A ladder of bounds on the lowest ¹Σ⁺, ³Σ⁺ and ³Π levels of BH₃⁶⁺ (line, R = 1.25 bohr)

Two electrons move in the continuum around fixed nuclei: B, H(1), H(2) and H(3) lie on a line in that order, with spacing R, where R = 1.25. In atomic units Ĥ = h₁ + h₂ + 1/r₁₂, with h = −∇²/2 − 5/r_B − 1/r_H(1) − 1/r_H(2) − 1/r_H(3). Energies omit the nuclear repulsion, 2·1/1.25 + 5/1.25 + 1/2.5 + 5/2.5 + 5/3.75 ≈ 9.333. The point group is C∞v, of whose rotations about the z axis only multiples of 45° are used to sort the states. In each of the sectors ¹Σ⁺ (totally symmetric), ³Σ⁺ and ³Π (transforming like x), the levels are E₀ ≤ E₁ ≤ …, with each multiplet counted once. Enclose E₀.

Bounds are rounded outwards (lower ones and ρ down, upper ones up). Percentage gaps come from the printed numbers.

The simplest bound unites the centres. With the hydrogen-like g_A = −∇²/2 − 8/r_A, h = (5/8)g_B + (1/8)g_H(1) + (1/8)g_H(2) + (1/8)g_H(3), so dropping the repulsion and filling each g's shells gives at least −64 for singlets (1s²) and −40 for triplets (1s 2s). The states of h below −1.95 are counted by the eigenvalues above 1 of its Birman–Schwinger kernel. Expanding that in 1540 Sturmians, with a bound on the rest, shows that eigenvalue number 19 is at most 0.969, so there are only 18: 8×σ + 4×π + δ. Gaussian orbitals |i⟩ approximate those, and 7×σ + 3×π + δ more allow for correlation. Bounds on their residuals prove h ≥ Σ eᵢ|i⟩⟨i| − 1.95(1 − P), where P projects on all 33. These are the main ones used below, with their radius about the centre of charge, their mean inverse distance from each kind of centre (which shows where they sit) and their e:

orbital | √⟨r²⟩ | ⟨1/r_B⟩ | ⟨1/r_H(1)⟩ | ⟨1/r_H(2)⟩ | ⟨1/r_H(3)⟩ | e
1σ | 0.994 | 5.00 | 0.80 | 0.40 | 0.27 | −13.972
2σ | 0.894 | 1.14 | 1.54 | 0.64 | 0.35 | −5.336
1π | 1.33 | 1.27 | 0.75 | 0.41 | 0.27 | −4.502
3σ | 1.78 | 1.30 | 0.55 | 0.33 | 0.23 | −4.213
4σ | 1.7 | 0.64 | 0.85 | 1.28 | 0.67 | −3.773
2π | 1.8 | 0.63 | 0.73 | 0.59 | 0.38 | −2.884
5σ | 2.2 | 0.60 | 0.86 | 0.69 | 0.76 | −2.862
3π | 2.6 | 0.61 | 0.46 | 0.31 | 0.23 | −2.321
4π | 2.6 | 0.45 | 0.48 | 0.56 | 0.49 | −2.063

¹Σ⁺ has 15·16/2 (σ⊗σ) + 7·8/2 (π⊗π) + 2·3/2 (δ⊗δ) = 151 configurations. ³Σ⁺ has 15·14/2 (σ⊗σ) + 7·6/2 (π⊗π) + 2·1/2 (δ⊗δ) = 127 configurations. ³Π has 15·7 (σ⊗π) + 7·2 (π⊗δ) = 119 configurations. Without repulsion a configuration has its bare energy, the sum of its e. A state with an electron outside P is only known to lie above −13.972 − 1.95 = −15.922, a ceiling on every bound from these orbitals. Bazley's projection restores part of the repulsion: by Cauchy–Schwarz, 1/r₁₂ is at least the operator that is (Q r₁₂ Q)⁻¹ on a set Q of configurations and 0 elsewhere, so that replacement lowers every level.

Alone in Q, a configuration is lifted by 1/⟨r₁₂⟩, which is less than its true ⟨1/r₁₂⟩, while the others stay at their bare energies. The lowest few are:

sector | configuration | bare | ⟨r₁₂⟩ | bare + 1/⟨r₁₂⟩ | ⟨1/r₁₂⟩
¹Σ⁺ | (1σ)² | −13.972 − 13.972 = −27.944 | 0.4378 | −25.66 | 3.12
¹Σ⁺ | 1σ 2σ | −13.972 − 5.336 = −19.308 | 1.180 | −18.46 | 1.14
¹Σ⁺ | 1σ 3σ | −13.972 − 4.213 = −18.185 | 1.113 | −17.29 | 1.26
¹Σ⁺ | 1σ 4σ | −13.972 − 3.773 = −17.745 | 2.257 | −17.30 | 0.633
³Σ⁺ | 1σ 2σ | −13.972 − 5.336 = −19.308 | 1.215 | −18.48 | 0.984
³Σ⁺ | 1σ 3σ | −13.972 − 4.213 = −18.185 | 1.146 | −17.31 | 1.04
³Σ⁺ | 1σ 4σ | −13.972 − 3.773 = −17.745 | 2.267 | −17.30 | 0.572
³Σ⁺ | 1σ 5σ | −13.972 − 2.862 = −16.834 | 2.417 | −16.42 | 0.580
³Π | 1σ 1π | −13.972 − 4.502 = −18.474 | 1.053 | −17.52 | 1.15
³Π | 1σ 2π | −13.972 − 2.884 = −16.856 | 2.000 | −16.36 | 0.612
³Π | 1σ 3π | −13.972 − 2.321 = −16.293 | 2.165 | −15.83 | 0.582
³Π | 1σ 4π | −13.972 − 2.063 = −16.035 | 2.899 | −15.69 | 0.443

With Q made of all configurations of the lowest orbitals (37 s in all), each sector's first two levels are bounded as follows:

orbitals | size of Q in ¹Σ⁺ | E₀ ≥ | E₁ ≥ | size of Q in ³Σ⁺ | E₀ ≥ | E₁ ≥ | size of Q in ³Π | E₀ ≥ | E₁ ≥
1 | 1 | −25.660 | −19.308 | 0 | −19.308 | −18.185 | 0 | −18.474 | −16.856
2 | 3 | −25.636 | −18.446 | 1 | −18.485 | −18.185 | 0 | −18.474 | −16.856
4 | 4 | −25.631 | −18.444 | 1 | −18.485 | −18.185 | 2 | −17.523 | −16.856
5 | 7 | −25.592 | −18.441 | 3 | −18.481 | −17.745 | 3 | −17.519 | −16.856
8 | 13 | −25.581 | −18.411 | 7 | −18.456 | −17.306 | 8 | −17.506 | −16.336
12 | 25 | −25.571 | −18.392 | 16 | −18.442 | −17.303 | 14 | −17.504 | −16.335
18 | 47 | −25.559 | −18.390 | 34 | −18.440 | −17.278 | 36 | −17.480 | −16.322
25 | 84 | −25.484 | −18.359 | 66 | −18.417 | −17.243 | 65 | −17.440 | −16.309
33 | 151 | −25.181 | −18.313 | 127 | −18.394 | −17.223 | 119 | −17.408 | −16.290

For a normalized ψ of K symmetrized correlated Gaussians, λ = ⟨Ĥ⟩ is an upper bound and r = (Ĥ − λ)ψ is the residual. If λ < ρ ≤ E₁, then (Ĥ − E₀)(Ĥ − ρ) ≥ 0, which gives Temple's E₀ ≥ λ − ‖r‖²/(ρ − λ). Even with half its kinetic energy, h is certified to stay above −30. So with T the electrons' kinetic energy and any s > 0, Ĥ + c ≥ (T + s)/2 for c = 60 + s/2. Dividing the product by Ĥ + c discounts the residual's short wavelengths, and gives the weighted bound E₀ ≥ λ − μ(ρ + c)/(ρ − λ) for a certified μ ≥ 2⟨r|(T + s)⁻¹|r⟩. Both norms are rounded up far enough to cover the rounding of λ.

¹Σ⁺ has ρ = −18.313, s = 20 and c = 70:

K | λ | ‖r‖² | μ | Temple's bound | weighted bound | seconds
2 | −24.444 | 299 | 1.10 | −73.3 | −33.718 | 0.06
4 | −24.853 | 187 | 0.261 | −53.5 | −26.916 | 0.1
8 | −24.958 | 97.8 | 0.0337 | −39.7 | −25.221 | 0.3
16 | −24.9712 | 42.9 | 0.00361 | −31.42 | −24.9993 | 0.7
32 | −24.97261 | 15.3 | 0.000333 | −27.28 | −24.97520 | 1.6
64 | −24.972745 | 4.35 | 1.55×10⁻⁵ | −25.626 | −24.972866 | 4.6
128 | −24.9727510 | 3.00 | 1.65×10⁻⁶ | −25.424 | −24.9727639 | 15

In the last row ρ − λ = 6.6597510, so the weighted bound subtracts 1.65×10⁻⁶·51.687/6.6597510 ≤ 0.0000129.

³Σ⁺ has ρ = −17.223, s = 20 and c = 70:

K | λ | ‖r‖² | μ | Temple's bound | weighted bound | seconds
4 | −18.195 | 87.6 | 0.117 | −108.4 | −24.548 | 0.2
8 | −18.310 | 84.1 | 0.0947 | −95.7 | −22.908 | 0.4
16 | −18.365 | 56.3 | 0.0347 | −67.7 | −19.969 | 1
32 | −18.383 | 23.1 | 0.00620 | −38.3 | −18.666 | 1.9
64 | −18.3861 | 9.93 | 0.000705 | −26.93 | −18.4181 | 4.8
128 | −18.38648 | 4.78 | 5.89×10⁻⁵ | −22.50 | −18.38916 | 14
256 | −18.386508 | 2.73 | 8.88×10⁻⁶ | −20.74 | −18.386911 | 48

In the last row ρ − λ = 1.163508, so the weighted bound subtracts 8.88×10⁻⁶·52.777/1.163508 ≤ 0.000403.

³Π has ρ = −16.29, s = 20 and c = 70 (its Gaussians also reach ³Φ, which Bazley's bound puts above −15.922):

K | λ | ‖r‖² | μ | Temple's bound | weighted bound | seconds
4 | −17.253 | 128 | 0.230 | −150.2 | −30.081 | 0.3
8 | −17.367 | 70.7 | 0.0402 | −83.1 | −19.372 | 0.5
16 | −17.390 | 31.5 | 0.00755 | −46.1 | −17.759 | 1.2
32 | −17.3941 | 13.5 | 0.00108 | −29.7 | −17.4467 | 2.8
64 | −17.39461 | 6.86 | 0.000190 | −23.61 | −17.40385 | 7.8
128 | −17.39468 | 2.71 | 3.93×10⁻⁵ | −19.85 | −17.39660 | 23
256 | −17.394695 | 2.54 | 1.26×10⁻⁵ | −19.70 | −17.395308 | 86

In the last row ρ − λ = 1.104695, so the weighted bound subtracts 1.26×10⁻⁵·53.71/1.104695 ≤ 0.000613.

Here are the lower bounds together. In brackets is each one's gap to the best upper bound, relative to the ionization energy (the ion's ground energy, from a separate trial function, less this level's upper bound: −13.970 + 24.972 = 11.002 for ¹Σ⁺, −13.970 + 18.386 = 4.416 for ³Σ⁺, −13.970 + 17.394 = 3.424 for ³Π).

method | ¹Σ⁺ | ³Σ⁺ | ³Π
united centres | −64 (355%) | −40 (489%) | −40 (660%)
bare | −27.944 (27%) | −19.308 (21%) | −18.474 (32%)
Bazley, one configuration | −25.660 (6.2%) | −18.485 (2.2%) | −17.525 (3.8%)
Bazley, 33 orbitals | −25.181 (1.9%) | −18.394 (0.17%) | −17.408 (0.39%)
Temple | −25.424 (4.1%) | −20.74 (53%) | −19.70 (67%)
weighted | −24.9727639 (0.00012%) | −18.386911 (0.0091%) | −17.395308 (0.018%)
E₀ ∈ | [−24.9727639, −24.9727510] | [−18.386911, −18.386508] | [−17.395308, −17.394695]

³Σ⁺ − ¹Σ⁺ is in [6.5858400, 6.5862559], and the first row whose bound on ³Σ⁺ proves that order is "bare". ³Π − ¹Σ⁺ is in [7.5774430, 7.5780689], and the first row whose bound on ³Π proves that order is "bare". Adding at least 9.333 for the centres puts ¹Σ⁺ above −15.640, at least 6.332 above separated ground-state B³⁺ + H⁺ + H⁺ + H⁺ (at most −(5 − 5/16)² ≤ −21.972, by a screened 1s² trial function). Adding at least 9.333 for the centres puts ³Σ⁺ above −9.054, at least 3.946 above separated ground-state B⁴⁺ + H + H⁺ + H⁺ (−25/2 − 1/2 = −13). The lowest triplet is ³Σ⁺, as the same methods give ³Π ≥ −17.395308 and at least −15.922 in every other sector. The last trial functions have these means, which are not bounds (Σ runs over the electrons, and equivalent centres are averaged):

state | kinetic energy | r₁₂ | 1/r₁₂ | Σ1/r_B | Σ1/r_H(1) | Σ1/r_H(2) | Σ1/r_H(3)
¹Σ⁺ | 22.004 | 0.483 | 2.812 | 9.368 | 1.613 | 0.803 | 0.535
³Σ⁺ | 14.659 | 1.39 | 0.855 | 5.953 | 2.354 | 1.130 | 0.651
³Π | 14.779 | 1.22 | 1.000 | 6.054 | 1.538 | 0.819 | 0.545